Slowest relaxation of a stirred mixture of 3 species

N particles react by
2A ⇌ A + B, k = 2 forward, 6 back
2A ⇌ A + C, k = 1 forward, 3 back
2A ⇌ 2B, k = 1 forward, 9 back
2A ⇌ 2C, k = 1 forward, 9 back
A + C ⇌ 2C, k = 1 forward, 3 back
at rates k·nn′/N, or k·n(n − 1)/N for like reactants. Bound the master equation's least nonzero decay rate Δ, over all compositions, as N → ∞.

All bounds are rounded outwards (lower ones down, upper ones up). The percentage width comes from the printed bounds.

Write dp/dt = −Hp/N. Detailed balance holds at A:B:C = 3:1:1, so H is similar to a sum of positive terms hᵢⱼ, one for each pair of particles. Two particles: H = [[10,−6,−3,−18,−18], [−4,6,0,0,0], [−2,0,4,0,−6], [−2,0,0,18,0], [−2,0,−1,0,24]] on AA,AB,AC,BB,CC; and H = 0 on any other pair. So a pair term has norm at most 27.075.

Upper bounds. The fractions obey a′ = −7a² + 6ab + 2ac + 18b² + 21c², b′ = 4a² − 6ab − 18b², c′ = 3a² − 2ac − 21c². Near an equilibrium, linear observables are eigenfunctions up to an error of order 1/√N, so each nonzero eigenvalue x of the linearized dynamics is at least Δ. Its matrix is minus the Jacobian. For example, by composition A:B:C,
3:1:1 has [[34,−54,−48], [−18,54,0], [−16,0,48]]/5, x(5x² − 136x + 864) = 0, so Δ ≤ (68 − 4√19)/5 ≤ 10.1129.

Lower bounds. H² sums products of pair terms that coincide (≥ 0), share one particle (T) or are disjoint (R ≥ 0). If T + tR ≥ κH for n particles and some fixed t, averaging over the n-subsets of N particles gives T + tR(n − 3)/(N − 3) ≥ κH(N − 2)/(n − 2). For large N the left side is at most H², so Δ ≥ κ/(n − 2). For n = 3, κ is the least generalized eigenvalue away from the zero mode. On the class of connected states on which H acts:
AAA,AAB,AAC,ABB,ABC,ACC,BBB,BBC,BCC,CCC: H = [[30,−12,−6,−18,0,−18,0,0,0,0], [−12,22,0,−12,−3,0,−54,0,−18,0], [−6,0,18,0,−6,−12,0,−18,0,−54], [−6,−4,0,30,0,0,0,0,0,0], [0,−2,−4,0,10,0,0,0,−6,0], [−6,0,−4,0,0,32,0,0,0,−18], [0,−2,0,0,0,0,54,0,0,0], [0,0,−2,0,0,0,0,18,0,0], [0,−2,0,0,−1,0,0,0,24,0], [0,0,−2,0,0,−2,0,0,0,72]], T = [[690,−360,−168,−432,72,−450,648,108,216,648], [−360,504,60,−288,−54,144,−2592,0,−216,0], [−168,60,318,72,−72,−204,0,−144,36,−2862], [−144,−96,24,576,0,72,0,0,0,0], [48,−36,−48,0,48,24,0,0,−36,0], [−150,48,−68,72,12,542,0,36,0,−1260], [24,−96,0,0,0,0,1944,0,0,0], [12,0,−16,0,0,12,0,0,0,0], [24,−24,4,0,−6,0,0,0,0,0], [24,0,−106,0,0,−140,0,0,0,3474]], κ = −1.764
That proves nothing.

Lower bounds on Δ as n grows. Knabe's version uses only the n-particle gap ε and the pair term's norm, and the other columns are κ/(n − 2):
n | largest matrix | gap ε of H ≥ | Knabe (ε − 27.075)/(n − 2) | t = 0 | t = 1 | t = 100 | seconds
3 | 10 | 9.137 | none | fails (≈ −1.8) | fails (≈ −1.8) | fails (≈ −1.8) | 0.02
4 | 15 | 17.45 | none | fails (≈ −0.31) | 4.89 | 9.41 | 0.02
5 | 21 | 27.53 | 0.151 | 4.05 | 6.09 | 10.026 | 0.02
7 | 36 | 50.97 | 4.779 | 4.41 | 7.54 | 10.073 | 0.03
10 | 66 | 84.49 | 7.17 | 4.64 | 8.56 | 10.091 | 0.04
15 | 136 | 136.1 | 8.38 | 4.79 | 9.20 | 10.100 | 0.09
25 | 351 | 237.8 | 9.16 | 4.91 | 9.61 | 10.1063 | 0.6

So 10.1063 ≤ Δ ≤ 10.1129, a width of 0.065% of the upper bound. A worst state (uncertified) at n = 25, t = 100 has mean composition 58:21:21%, against 60:20:20% for the best equilibrium above.